Boundary terms in a cluster bound for the Kondo lattice model on the trimerized chain at n = 1/2

Spin-½ electrons move on an infinite one-dimensional lattice with sites A, B and C in each cell. Each site i also has a localized spin ½, labelled i′. Each cell's bonds, with the far end's cell offset in brackets, are of two types:
  α (in trimers): A–B, B–C, with t = 1
  β (between trimers): C–A(1), with t = 0.5
Each site has two bonds.

  H = −Σ_bonds t T_ij + Σ_sites J_K S_i·S_i′,

with T_ij = Σ_σ (c†_iσ c_jσ + h.c.), n_i = n_i↑ + n_i↓ and S_i the spin at i. Here J_K = 4. There are n = 1/2 electrons per site, or 3/2 per cell, and e is the ground-state energy per site.

Take the cluster B0 C0 A1, with sites numbered 1 to 3 in that order. Sites are named by position, so B1 is site B of cell 1. Which equalities between the means of equivalent operators raise its lower bound on e most, once the weights of H's own terms are optimized?

Bounds are rounded outwards (lower ones down, upper ones up). Gaps and percentages come from the printed numbers.

Averaging a ground state over the lattice's symmetries keeps its energy and gives equivalent terms equal means. The equivalent sites are A ~ C. So if a cluster operator h has the same total coefficient, for each type of term, as one cell of H − μ Σ n_i, then 3e − 1.5μ = ⟨h⟩, which is at least the lowest level λ of h over all sectors of particle number and Sᶻ. Each bound has its own best μ, and a cluster's means refer to a mixture of the lowest states of h with the right density. The cluster has the bonds α 12, β 23. Equal weights give
  h = −2 T_12 − 0.5 T_23 + 4(S_1·S_1′ + S_2·S_2′ + S_3·S_3′) − μ[(n_1 + n_2 + n_3)],
and e ≥ −2.00713 at μ ≈ −3.03. The largest sector has 56 states. Some of the means that should agree are (uncertified)
  S_2·S_2′ −0.339, S_3·S_3′ −0.365;
  n_2 0.505, n_3 0.490.
The optimized weights, at μ = −3.11, round to
  h = −2 T_12 − 0.5 T_23 + 6.92 S_2·S_2′ + 1.08 S_3·S_3′ + 4 S_1·S_1′ + 5.42 n_2 + 0.8 n_3 + 3.11 n_1.
With 0, 1, 2, … electrons the lowest levels are about 0.00, −1.301, −1.306, −0.34, 1.35, 7.49, 18.66. The proved minimum gives e ≥ [−1.30579 − 3.11 × 1.5]/3 ≥ −1.99027. A separate certificate, not shown, has less rounded coefficients, and its own minimum over all particle numbers gives −1.98950.

Upper bounds come from trial states. Uncorrelated sites, filled at random so as to minimize just the on-site terms, have energy −1.5. A Fermi sea among frozen local spins in a quadrupled cell (a net spin of 0.10 per site, densities that differ by up to 0.30 on equivalent sites) gives e ≤ −1.05548. Matrix-product states of bond dimension 16, 40 and 100 give e ≤ −1.86486, −1.86556 and −1.86563, the last with Sᶻ = 3/4 per cell. A gap is the distance from a lower bound to −1.86563, relative to the energy −1.5 + 1.86563 = 0.36563 gained over the uncorrelated sites.

If operators F and G are equivalent in the lattice, a multiple of F − G may be added to h, and the best one forces ⟨F⟩ = ⟨G⟩. We write X_ij = Σ_σ (c†_iσ c_jσ + h.c.) n_i,−σ and S_ij = ½ c†_i σ c_j + h.c. (σ being the Pauli matrices). For the five types of operator whose means disagree most, among simple ones on up to three orbitals, imposing just the most violated relation gives
  S_3′·S_23 − S_2′·S_23, with mean 0.099: e ≥ −1.98249;
  X_32 − X_23, with mean 0.033: e ≥ −1.98750;
  n_2 S_2′·S_3′ − n_3 S_2′·S_3′, with mean 0.010: e ≥ −1.98931;
  n_3 S_2·S_2′ − n_2 S_3·S_3′, with mean 0.006: e ≥ −1.98599;
  S_2·S_3′ − S_2′·S_3, with mean 0.005: e ≥ −1.98944.
Each step below makes such trials and keeps the best, reoptimizing all coefficients. An arrow is a translation, and ~ another symmetry.
step | F | G | their sites | ⟨F⟩, ⟨G⟩ before | both after | lower bound | its rise as a share of the starting gap
1 | S_3′·S_23 | S_2′·S_23 | A1 C0 ~ C0 A1 | −0.053, −0.152 | −0.092 | −1.98249 | 5.7%
2 | n_2 S_2′·S_3′ | n_3 S_2′·S_3′ | C0 A1 ~ A1 C0 | 0.009, −0.023 | 0.015 | −1.98221 | 0.2%
3 | X_23 | X_32 | C0 A1 ~ A1 C0 | 0.019, 0.009 | 0.018 | −1.98203 | 0.1%

Optimizing the weights of H's terms imposes 2 relations and gives −1.98950. Whole families (on any orbitals, primed or not), with d_i = n_i↑ n_i↓, add to that:
family | more relations | lower bound | share of that gap closed
+ S_k·S_ij | 1 | −1.98249 | 5.7%
+ n_k S_i·S_j | 3 | −1.98577 | 3.0%
+ X_ij | 1 | −1.98750 | 1.6%
+ d_k S_i·S_j | 3 | −1.98757 | 1.6%
+ d_i | 1 | −1.98788 | 1.3%
+ the families on up to two orbitals together | 4 | −1.98717 | 1.9%
+ the families on up to three orbitals together | 11 | −1.98186 | 6.2%
The single families' largest mismatches at the optimized weights are S_3′·S_23 −0.053 against S_2′·S_23 −0.152; n_2 S_2′·S_3′ 0.014 against n_3 S_2′·S_3′ 0.004; X_32 0.043 against X_23 0.010; d_2 S_2′·S_3′ −0.00006 against d_3 S_2′·S_3′ −0.003; d_3 0.004 against d_2 0.0004.
The families S_i·S_j and n_i d_j, with two relations in all, gain next to nothing alone and have no row. The last row took 0.1 s from a warm start, and the three chosen relations reach 98% of its gain over their starting point.

The gap 0.11623 of the best bound splits among the terms of H by the difference of their uncertified means:
term | coefficient per site | mean in the bound | in the best trial state | part of the gap
S_i·S_i′ on A and C | 8/3 | −0.367 | −0.356 | 0.029
S_i·S_i′ on B | 4/3 | −0.321 | −0.357 | −0.048
T_ij on α bonds | −2/3 | 0.807 | 0.568 | 0.159
T_ij on β bonds | −1/6 | 0.220 | 0.365 | −0.024

Result: −1.98186 ≤ e ≤ −1.86563, a gap of 32%. The lower bound comes from adding the families on up to three orbitals together, by a separate certificate that is not shown.